XY network of six spins with a mode that stretches two bonds

With Pauli matrices X, Y, Z, and no cut-off on the quanta, whose energy is the unit,
H = h + a†a + gV(a + a†), g = 0.4,
h = −0.25(X₁X₂ + Y₁Y₂ + X₁X₅ + Y₁Y₅ + X₂X₃ + Y₂Y₃ + X₂X₄ + Y₂Y₄ + X₂X₆ + Y₂Y₆ + X₃X₄ + Y₃Y₄ + X₃X₅ + Y₃Y₅ + X₄X₅ + Y₄Y₅ + X₅X₆ + Y₅Y₆),
V = X₂X₃ + Y₂Y₃ + X₅X₆ + Y₅Y₆.
Enclose the lowest energy E.

Bounds are rounded outwards (lower ones down, upper ones up). Gaps come from the printed numbers.

h has the lowest level −2.765. With |A|² = A†A, dropping |a + gV|² leaves h − 0.16V² ≥ −4.442, where
V² = 4 − 2(Z₂Z₃ + Z₅Z₆) + 2(X₂X₃X₅X₆ + X₂X₃Y₅Y₆ + Y₂Y₃X₅X₆ + Y₂Y₃Y₅Y₆).
The bound ignores the commutators
C = [h, V] = −0.5i(X₁Z₂Y₃ − Y₁Z₂X₃ + X₁Z₅Y₆ − Y₁Z₅X₆ − X₂Z₃Y₄ + Y₂Z₃X₄ − Z₂X₃Y₄ + Z₂Y₃X₄ − X₂Z₃Y₅ + Y₂Z₃X₅ − Z₂X₃Y₆ + Z₂Y₃X₆ + X₂Y₅Z₆ − Y₂X₅Z₆ + X₃Z₅Y₆ − Y₃Z₅X₆ + X₄Z₅Y₆ − Y₄Z₅X₆),
D = [V, C] = X₁X₂ + Y₁Y₂ + X₁X₅ + Y₁Y₅ + X₂X₄ + Y₂Y₄ + X₃X₄ + Y₃Y₄ + X₄X₅ + Y₄Y₅ + 2(X₂X₆ + Y₂Y₆ + X₃X₅ + Y₃Y₅) − 2(X₂Z₃Z₅X₆ + Y₂Z₃Z₅Y₆ + Z₂X₃X₅Z₆ + Z₂Y₃Y₅Z₆),
C†C = 4.5 + 0.5(X₁X₃ + Y₁Y₃ − Z₁Z₃ + X₁X₆ + Y₁Y₆ − Z₁Z₆ + X₂X₃ + Y₂Y₃ − Z₂Z₄ + X₃X₄ + Y₃Y₄ − Z₃Z₄ + X₄X₅ + Y₄Y₅ + X₄X₆ + Y₄Y₆ − Z₄Z₆) + X₁X₄ + Y₁Y₄ − 2(Z₂Z₅ + Z₃Z₆) + 0.5(X₁X₂X₃X₄ + X₁Y₂X₃Y₄ + Y₁X₂Y₃X₄ + Y₁Y₂Y₃Y₄ + X₁X₂X₃X₅ + X₁Y₂X₃Y₅ − X₁Z₂X₃Z₅ + Y₁X₂Y₃X₅ + Y₁Y₂Y₃Y₅ − Y₁Z₂Y₃Z₅ + X₁X₂X₅X₆ + X₁Y₂Y₅X₆ − X₁Z₂Z₅X₆ + Y₁X₂X₅Y₆ + Y₁Y₂Y₅Y₆ − Y₁Z₂Z₅Y₆ + X₂X₃X₄X₅ + X₂Y₃Y₄X₅ + Y₂X₃X₄Y₅ + Y₂Y₃Y₄Y₅ − Z₂X₃X₄Z₅ − Z₂Y₃Y₄Z₅ + X₂X₃X₄X₆ + X₂Y₃X₄Y₆ + Y₂X₃Y₄X₆ + Y₂Y₃Y₄Y₆ + X₂Z₃Z₅X₆ + Y₂Z₃Z₅Y₆ + X₂X₄X₅X₆ + X₂Y₄X₅Y₆ + Y₂X₄Y₅X₆ + Y₂Y₄Y₅Y₆ − Z₂X₄Z₅X₆ − Z₂Y₄Z₅Y₆ − Z₃X₄X₅Z₆ − Z₃Y₄Y₅Z₆) + 2(X₂X₃X₅X₆ + X₂Y₃X₅Y₆ + Y₂X₃Y₅X₆ + Y₂Y₃Y₅Y₆ + Z₂Z₃Z₅Z₆) + Z₂X₃Z₅X₆ + Z₂Y₃Z₅Y₆ − 0.5(X₁X₂Z₃Y₄Z₅Y₆ − X₁Y₂Z₃X₄Z₅Y₆ + X₁Z₂X₃Y₄Z₅Y₆ + X₁Z₂Y₃Y₄Z₅X₆ − Y₁X₂Z₃Y₄Z₅X₆ + Y₁Y₂Z₃X₄Z₅X₆ + Y₁Z₂X₃X₄Z₅Y₆ + Y₁Z₂Y₃X₄Z₅X₆) + X₁Z₂Y₃X₄Z₅Y₆ + Y₁Z₂X₃Y₄Z₅X₆.

Eigenstates have ⟨[H, Va]⟩ = ⟨(C − V)a − gV²⟩ = 0. Adding cg times this and its adjoint turns the square into |a + g(1 − c)V − gcC|², and leaves h − g²[(1 + c²)V² − c(1 − c)D + c²C†C]. Its lowest level, a lower bound on E for any c, is at least −4.402 at c = 0.03, −4.382 at 0.05, −4.357 at 0.1, −4.365 at 0.15 and −4.408 at 0.2 (near the best of eleven values tried, 20 ms in all). For c = 0.1 the operator is
h − 0.1616V² + 0.0144D − 0.0016C†C.

The adiabatic bound works with the coordinate q = (a + a†)/2 instead. The zero-point energy of an oscillator of frequency κ gives a†a ≥ (1 − κ²)q² − (1 − κ)/2, and what is left can be minimized at each q. The lowest level of h + 0.8qV is concave in q, so it lies above its chords, and its slope is at most 3.2 in size. At q = −2, −1.75, …, 2 it is at least −7.959, −7.224, −6.502, −5.799, −5.118, −4.467, −3.852, −3.282, −2.765, −2.317, −1.984, −2.109, −2.686, −3.395, −4.135, −4.892, −5.658. With κ = 0.1 the worst piece is −2.284 + 2.812q + 0.99q² − 0.45, at q ≈ −1.420, so E ≥ −4.731. A finer and wider grid gives −4.729 at κ = 0.1, and a coherent state at q = −1.4375 gives E ≤ −4.257.

Ritz gives −3.463 with 1 quantum, −3.841 with 2, −4.179 with 4 and −4.2900 with 8. From below, E ≥ x if every 64×64 pivot Fₙ = h + n − x − (n + 1)g²VFₙ₊₁⁻¹V is positive, where a completed square shows Fₙ ≥ n/2 for large n. With that and Ritz at 25 quanta, E is in [−4.2919410, −4.2919409] (0.1 s). Relative to the shift from h's level (≈ 1.53) the gaps are 9.8% (square), 4.3% (commutator) and 29% (adiabatic).

uncertified means | h | V² | D | C†C
lowest level at c = 0 | −2.44 | 12.53 | 9.65 | 16.28
at c = 0.1 | −2.37 | 12.91 | 8.71 | 16.62
Ritz state, with ⟨a†a⟩ ≈ 2.0 | −2.28 | 13.17 | 7.84 | 16.95

As g varies, with the lower bounds on the left:
g | square | commutator (c) | adiabatic (κ) | E | coherent state
0.1 | −2.848 | −2.838 (0.15) | −3.035 (0.75) | [−2.832, −2.831] | −2.825
0.2 | −3.116 | −3.078 (0.15) | −3.388 (0.45) | [−3.054, −3.053] | −3.033
0.3 | −3.621 | −3.552 (0.15) | −3.905 (0.25) | [−3.504, −3.503] | −3.469
0.4 | −4.442 | −4.357 (0.1) | −4.729 (0.1) | [−4.292, −4.291] | −4.257
0.6 | −7.226 | −7.161 (0.05) | −7.581 (0.05) | [−7.105, −7.104] | −7.090
0.8 | −11.508 | −11.468 (0.03) | −11.927 (0) | [−11.432, −11.431] | −11.424